Temple and Schur bounds for Cu₃Ni as a cubane

Sites 1, 2, 4 are Cu²⁺ (s = 1/2); site 3 is Ni²⁺ (s = 1). H = Σ J Sᵢ·Sⱼ over 6 bonds (model values, cm⁻¹):
J = 60 on 1–3, 2–3
J = 40 on 3–4
J = 10 on 1–4, 2–4
J = 9 on 1–2
Bound E(S), the lowest energy of total spin S, and find the ground state's spin.

Bounds are rounded outwards (lower ones down, upper ones up), and the squared elements w and the terms of Schur's sum are rounded up. Errors and differences come from the printed numbers.

With S(…) summing spins, H is H₀ = 9 S₁·S₂ + 10 S(1,2)·S₄ + 60 S(1,2,4)·S₃ plus V = −20 S₃·S₄. If S(1,2) and S(1,2,4) have spins a and b, H₀ has Kambe's levels ε = −0.5 a(a+1) − 25 b(b+1) + 30 S(S+1) − 70.5. Also −20 S₃·S₄ ≥ −20×1×(1/2) = −10.

By Weyl, a sector's nth level is at least its nth ε − 10; ρ is this bound for n = 2. Its first Kambe state has ⟨H⟩ = η ≥ E, where each bond of V adds J × projection factors × the dot product of the groups it joins. V's squared elements w to other states follow from 6j symbols, and only nonzero ones are listed. Temple gives E ≥ η − Σw/(ρ − η) if η < ρ. The Schur complement gives E ≥ L if L < ρ and Σ w/(ε − 10 − L) ≤ η − L.

S = 1/2, 3 multiplets: (a, b) = (1, 3/2) at ε = −142.75, (1, 1/2) at −67.75, (0, 1/2) at −66.75.
  η = −142.75 − 20×(1/3)×(−5/2) = −1513/12, between −126.084 and −126.083, and ρ = −77.75.
  To (1, 1/2) at −67.75: w = 20²×2/9 < 88.89
  Temple: E ≥ −126.084 − 88.89/48.333 ≥ −127.93.
  Schur: L = −127.86 works, as 88.89/50.11 ≤ 1.774 ≤ 1.776.

S = 3/2, 3 multiplets: (a, b) = (1, 3/2) at ε = −52.75, (1, 1/2) at 22.25, (0, 1/2) at 23.25.
  η = −52.75 − 20×(1/3)×(−1) = −553/12, between −46.084 and −46.083, and ρ = 12.25.
  To (1, 1/2) at 22.25: w = 20²×5/9 < 222.3
  Temple: E ≥ −46.084 − 222.3/58.333 ≥ −49.90.
  Schur: L = −49.68 works, as 222.3/61.93 ≤ 3.59 ≤ 3.596.

Diagonalization certifies −127.75001 ≤ E(1/2) ≤ −127.74999. Errors from that upper end, relative to η − E ≈ −126.083 + 127.74999 = 1.66699, with Schur and Ritz keeping the lowest Kambe states exactly:
  Weyl: ≥ −152.75 (1500%)
  Temple: ≥ −127.93 (11%)
  1 state: ≥ −127.86 (6.6%), ≤ −126.083 (100%)
  2 states: ≥ −127.75001 (<0.01%), ≤ −127.74999 (<0.01%)

For other spins Weyl gives E(5/2) ≥ 87.25 from (1, 3/2). So S = 1/2 is lowest, by between −49.68 + 127.74999 = 78.06999 and −46.083 + 127.75001 = 81.66701 cm⁻¹.